Moment hierarchy for the spin-1 Heisenberg model on the kagome lattice with fully connected hexagons, J = (1, 1, 0.3)

Spins 1 sit on the infinite kagome lattice with fully connected hexagons. Its 2D cell has three sites (A1 to A3), and A2(0,−1) is A2 shifted by (0,−1) cells. Each cell's 15 bonds form three symmetry classes:
class 1, J₁ = 1: A1–A2, A1–A2(0,−1), A1–A3, A1–A3(1,−1), A2–A3, A2–A3(1,0) (making a connected net)
class 2, J₂ = 1: A1–A2(−1,0), A1–A2(1,−1), A1–A3(1,0), A1–A3(0,−1), A2–A3(0,1), A2–A3(1,−1) (second neighbours, making separate nets)
class 3, J₃ = 0.3: A1–A1(1,0), A2–A2(1,−1), A3–A3(0,1) (diameters of the hexagons, making chains)
H = Σ J Sᵢ·Sⱼ counts each bond once, with ħ = 1. Bound the ground-state energy per site, e.

Bounds and proved ranges are rounded outwards (lower ends down, upper ends up), and a tiny safety margin can shift even round values. Gaps and percentages come from the printed numbers.

Let c₁, c₂, c₃ be the means of ⟨S·S⟩ over each class. Then e = 2c₁ + 2c₂ + 0.3 c₃. Adding angular momenta shows −c₃ ≥ −1 on a bond and 6c₁ + 6c₂ + 3c₃ ≥ −6 on a 6-site simplex (A1, A3, A1(−1,0), A2(−1,0), A2(0,−1), A3(0,−1)). Multiplying by 0.7 and 1/3 and summing gives e ≥ −2.7000.

Any state bounds e from above. These repeat a unit along the given cell vectors, perhaps with commuting or disjoint gates on top, so that interval arithmetic can evaluate them on the infinite lattice.
optimized unit | repeated by | e ≤
three unentangled spins | (1,0) (0,1) | −1.7 + 10⁻⁶
three spins with 15 commuting gates exp(−iθSᶻSᶻ), one a bond, in local axes | (1,0) (0,1) | −1.9745
two 9-site clusters | (3,−3) (1,1) | −1.8928
one 9-site cluster joined by three 3-site gates | (1,1) (1,−2) | −1.9775

The matrix ⟨P†Q⟩ over any list of operators is positive semidefinite in every state. A ground state averaged over symmetries keeps its energy, so entries can be equated under translations and 12 point operations, and many vanish or coincide by spin symmetries and time reversal. Optimizing over the remaining entries, or moments, is a semidefinite program, whose dual certificate is verified in interval arithmetic. The list is centred on A1, with 1 included, and reach is the sum of an operator's sites' distances from the centre, in bonds. For example, with A1, A2, A2(−1,0) as sites 0 to 2, the matrix's real part, summed over components, includes
P \ Q | S₀ | S₁ | S₂ | iS₀×S₁ | iS₀×S₂
S₀ | 2 | c₁ | c₂ | −c₁ | −c₂
S₁ | c₁ | 2 | ⟨S₁·S₂⟩ | c₁ | 0
S₂ | c₂ | ⟨S₁·S₂⟩ | 2 | 0 | c₂
iS₀×S₁ | −c₁ | c₁ | 0 | 4 − c₁ − ⟨(S₀·S₁)²⟩ | 2⟨S₁·S₂⟩ − Re⟨(S₀·S₁)(S₀·S₂)⟩
iS₀×S₂ | −c₂ | 0 | c₂ | 2⟨S₁·S₂⟩ − Re⟨(S₀·S₁)(S₀·S₂)⟩ | 4 − c₂ − ⟨(S₀·S₂)²⟩

rung | operators added (how many) | moments | e ≥ | relative gap to −1.9775 | uncertified c₁, c₂, c₃ | seconds
1 | Sᵢ to reach 1 (11) | 9 | −3.4001 | 72% | −1.00, −1.00, 2.00 | <0.1
2 | Sᵢ to reach 4 (155) | 111 | −3.4001 | 72% | −1.00, −1.00, 2.00 | 0.3
3 | Sᵢ·Sⱼ on bonds to reach 3 (78) | 336 | −3.4001 | 72% | −1.00, −1.00, 2.00 | 0.4
4 | Sᵢ×Sⱼ on bonds to reach 2 (32) | 441 | −2.2128* | 12% | −0.59, −0.65, 0.89 | 1
5 | rank-2 SᵢSⱼ on bonds to reach 2 (32) | 441 | −2.2124 | 12% | −0.59, −0.65, 0.89 | 1
6 | products of spins two steps apart to reach 2 (159) | 1371 | −2.1624 | 9.4% | −0.57, −0.64, 0.85 | 3
7 | Sᵢ to reach 5 (239); Sᵢ·Sⱼ on bonds to reach 6 (374); Sᵢ×Sⱼ on bonds to reach 4 (158); rank-2 SᵢSⱼ on bonds to reach 5 (252) | 6664 | −2.1586 | 9.2% | −0.57, −0.63, 0.84 | 200
Rank 2 is the symmetric traceless part of the tensor product, and pairs two steps apart get all three products. The levels of a bond require −c₃ ≥ −1, but rungs 1, 2 and 3 have −2.00, −2.00 and −2.00. Rung 4 has −0.89. A * marks a valid bound from a solve that stopped short.

Starting from rung 6's −2.1624, each group of operators is either dropped or extended by one shell, and the extensions' gains were used to choose rung 7:
operators | e ≥ if dropped | next reach (how many) | moments | e ≥ if extended
Sᵢ | −2.6210 | 5 (239) | 1429 | −2.1598
Sᵢ·Sⱼ on bonds | −2.3207 | 4 (158) | 1971 | −2.1624
Sᵢ×Sⱼ on bonds | −2.3207 | 3 (78) | 1814 | −2.1609
rank-2 SᵢSⱼ on bonds | −2.1624 | 3 (78) | 1814 | −2.1624
products of spins two steps apart | −2.2124 | not run | – | –
Dropping Sᵢ costs most, 0.4586 or 248% of that rung's gap. Of the extensions that were run, that of Sᵢ gains most, 0.0026 or 1.4% of that rung's gap.

Rung 7 raises the −2.7000 worked out above to −2.1586, with a separate certificate that isn't printed. So −2.1586 ≤ e ≤ −1.9775, which is 0.2775 to 0.4586 below the unentangled state's −1.7. Minimizing and maximizing a mean under rung 6 and e ≤ −1.9775 bounds it too.
symmetry-averaged mean | rung 7, uncertified | best trial state | proved range
c₁ | −0.573 | −0.572 | −0.712 to −0.308
c₂ | −0.633 | −0.548 | −0.760 to −0.377
c₃ | 0.845 | 0.878 | 0.399 to 0.991
S·S on A1–A1(0,1) (2 steps) | 0.785 | not run | 0.141 to 0.988
S·S on A1–A2(1,0) (2 steps) | −0.332 | not run | −0.539 to 0.163
S·S on A1–A1(1,−2) (3 steps) | 0.637 | not run | ≥ −1.001
S·S on A1–A1(0,2) (3 steps) | 0.662 | not run | not run
S·S on A1–A1(1,−3) (4 steps) | 0.655 | not run | not run

At other values of J₂, rung 6 and a state with commuting gates, its repeating unit and angles chosen afresh for each row, give these bounds, beside the rung's uncertified means:
J₂ | e ≥ | e ≤ | relative gap | c₁ | c₂ | c₃ | S·S on A1–A1(0,1)
0.25 | −1.5385 | −1.2886 | 19% | −0.77 | 0.26 | −0.45 | 0.25
0.5 | −1.6016 | −1.4416 | 11% | −0.69 | −0.43 | 0.70 | 0.77
0.75 | −1.8585 | −1.6984 | 9.4% | −0.62 | −0.57 | 0.84 | 0.81
1.25 | −2.4893 | −2.2622 | 10% | −0.53 | −0.67 | 0.83 | 0.75
1.5 | −2.8304 | −2.5571 | 11% | −0.50 | −0.69 | 0.80 | 0.71
2 | −3.5392 | −3.1595 | 12% | −0.43 | −0.72 | 0.73 | 0.62